Sturmian bounds for H₉⁸⁺ as a piece of the square lattice

Nuclei 1–9, each of charge 1, are fixed in the xy plane at (0,0), (0,1), (1,1), (1,2), (2,1), (3,1), (3,2), (4,0) and (4,1), in units of 1.2. An electron in ℝ³, at distances r₁, …, r₉ from them, has H = −½Δ − 1/r₁ − … − 1/r₉ in atomic units. We enclose its ground energy E.

Bounds are rounded outwards (lower ones down, upper ones up), and the ratios Mv/v up for E's lower bound and down for its upper one. Gaps and percentages of −E come from the printed bounds.

The point group C₂v makes the sites within {1,8}, {2,9}, {3,6} and {4,7} equivalent. The table gives the distances Rᵢⱼ, the potential of the other charges Zⱼ, and ⟨H⟩ (rounded up) in each nucleus's own 1s orbital. Distances, overlaps and matrices are shown rounded, but used unrounded.
site | to 1,8 | to 2,9 | to 3,6 | to 4,7 | to 5 | Σ Zⱼ/Rᵢⱼ | 1s energy
1 | 4.8 | 1.2, 4.95 | 1.70, 3.79 | 2.68, 4.33 | 2.68 | 3.07 | −3.33
2 | 1.2, 4.95 | 4.8 | 1.2, 3.6 | 1.70, 3.79 | 2.4 | 3.62 | −3.72
3 | 1.70, 3.79 | 1.2, 3.6 | 2.4 | 1.2, 2.68 | 1.2 | 4.42 | −4.34
4 | 2.68, 4.33 | 1.70, 3.79 | 1.2, 2.68 | 2.4 | 1.70 | 3.67 | −3.87
5 | 2.68 (×2) | 2.4 (×2) | 1.2 (×2) | 1.70 (×2) | – | 4.42 | −4.44
Site 5 gives E ≤ −4.44, and merging all 9 units of charge gives E ≥ −40.5.

In the inner product of −½Δ + k²/2, k/rᵢ = Σₙ Pᵢₙ/n, where Pᵢₙ projects on the n² Sturmians of shell n about site i (hydrogen orbitals, all with exponent k). So H ≥ −k²/2 exactly when K = Σ ZᵢPᵢₙ/n is at most k (Birman–Schwinger). Past shell N, replacing 1/n by 1/(N+1) raises K and gives a lower bound on E, while replacing it by 0 gives an upper bound. As Σₙ Pᵢₙ = 1, either leaves a finite matrix.

For N = 1, K ≤ 4.5 + ½Σ ZᵢPᵢ₁, and that sum's nonzero eigenvalues are those of Mᵢⱼ = S(Rᵢⱼ)Zⱼ, with the overlap S(R) = (1+kR)e^(−kR). For a positive v, the top one lies between the least and greatest (Mv)ᵢ/vᵢ (Collatz–Wielandt). At k = 5.1, S(1.2) = 0.016, S(1.70) = 0.0017 and the rest are under 0.0005. Here are M, with its columns summed over equivalent sites, and a v:
M | 1,8 | 2,9 | 3,6 | 4,7 | 5 | v | Mv/v
1 | 1.000 | 0.016 | 0.002 | <0.001 | <0.001 | 1 | 1.018
2 | 0.016 | 1.000 | 0.016 | 0.002 | <0.001 | 1 | 1.034
3 | 0.002 | 0.016 | 1.000 | 0.016 | 0.016 | 1 | 1.049
4 | <0.001 | 0.002 | 0.016 | 1.000 | 0.002 | 1 | 1.020
5 | <0.001 | <0.001 | 0.031 | 0.003 | 1 | 1 | 1.035
So K ≤ 4.5 + 1.049/2 ≤ 5.1, and E ≥ −13.005.
For the upper bound, K ≥ Σ ZᵢPᵢ₁. At k = 1.9, S(1.2) = 0.335, S(1.70) = 0.168, S(2.4) = 0.058, S(2.68) = 0.037, S(3.6) = 0.0084, S(3.79) = 0.0061, S(4.33) = 0.0025, S(4.8) = 0.0011 and S(4.95) = 0.00086. Here are M, with its columns summed over equivalent sites, and a v:
M | 1,8 | 2,9 | 3,6 | 4,7 | 5 | v | Mv/v
1 | 1.001 | 0.336 | 0.174 | 0.040 | 0.037 | 1 | 2.387
2 | 0.336 | 1.001 | 0.344 | 0.174 | 0.058 | 2 | 1.946
3 | 0.174 | 0.344 | 1.058 | 0.373 | 0.335 | 3 | 1.929
4 | 0.040 | 0.174 | 0.373 | 1.058 | 0.168 | 2 | 2.063
5 | 0.074 | 0.116 | 0.671 | 0.336 | 1 | 3 | 1.997
So K reaches 1.929 ≥ 1.9, and E ≤ −1.805.

More shells, with k tuned, give these bounds in interval arithmetic. Only functions invariant under C₂v are needed, as the ground state is positive.
N | functions | tail 9/(N+1) | lower | upper | gap/(−E) | time
1 | 5 | 9/2 | −12.6 | −1.8 | 218% | 20 ms
2 | 19 | 3 | −7.22 | −2.83 | 89% | 20 ms
3 | 47 | 9/4 | −5.76 | −3.60 | 44% | 20 ms
4 | 93 | 9/5 | −5.28 | −4.13 | 23% | 30 ms
6 | 258 | 9/7 | −5.02 | −4.75 | 5.4% | 60 ms
8 | 550 | 1 | −4.981 | −4.916 | 1.3% | 0.2 s
12 | 1659 | 9/13 | −4.970 | −4.957 | 0.26% | 2.6 s
From N = 8 to 12 the gap falls like N^−4.0. The upper bound passes site 5's −4.44 by N = 6. An uncertified Ritz calculation in 387 Gaussians gives −4.965.

A cut only misprices the weight beyond it. Here, uncertified, are the N = 12 trial state's weights ⟨Pᵢₙ⟩ in percent, the Gaussians' ⟨1/rᵢ⟩ = −∂E/∂Zᵢ, and the same derivative of the N = 2 lower bound.
site | n=1 | 2 | 3 | 4 | 5 | 6 | 7 | n>7 | ⟨1/rᵢ⟩ | at N=2
1 | 0.5 | 2.8 | 9.2 | 17.9 | 22.2 | 18.9 | 12.8 | 15.7 | 0.390 | 1.17
2 | 2.6 | 8.3 | 16.4 | 20.0 | 17.5 | 14.1 | 10.3 | 10.8 | 0.488 | 1.32
3 | 20.2 | 25.2 | 21.7 | 15.4 | 9.9 | 4.5 | 1.6 | 1.5 | 0.892 | 1.67
4 | 6.4 | 17.7 | 27.7 | 23.0 | 13.7 | 6.7 | 2.4 | 2.4 | 0.655 | 1.30
5 | 32.0 | 34.1 | 23.0 | 8.2 | 1.9 | 0.2 | 0.2 | 0.4 | 1.12 | 1.59
So ⟨−½Δ⟩ ≈ −4.965 + 2×0.390 + 2×0.488 + 2×0.892 + 2×0.655 + 1.12 ≈ 1.0. Cutting only some sites from 8 shells to 2 drops the lower bound from −4.981 to −5.565 for {1,8} (12% of −E), −5.438 for {2,9} (9.2%), −5.250 for {4,7} (5.4%), −5.166 for {3,6} (3.7%) and −5.011 for {5} (0.61%).

Multiplying every length by t, at N = 8, with the nuclear repulsion U ≥ 16.99/t:
t | E | gap/(−E) | E + U at least
0.25 | [−13.750, −13.732] | 0.13% | 54.2
0.5 | [−8.484, −8.457] | 0.32% | 25.4
0.75 | [−6.240, −6.198] | 0.68% | 16.4
1 | [−4.981, −4.916] | 1.3% | 12.0
1.25 | [−4.173, −4.074] | 2.4% | 9.41
1.5 | [−3.62, −3.47] | 4.3% | 7.70
2 | [−2.90, −2.66] | 9.0% | 5.59
E rises with t (Lieb–Simon), so each row's lower bound holds out to the next, starting from −40.5 at t = 0. That keeps E + U above hydrogen's −0.5 for all t ≤ 2.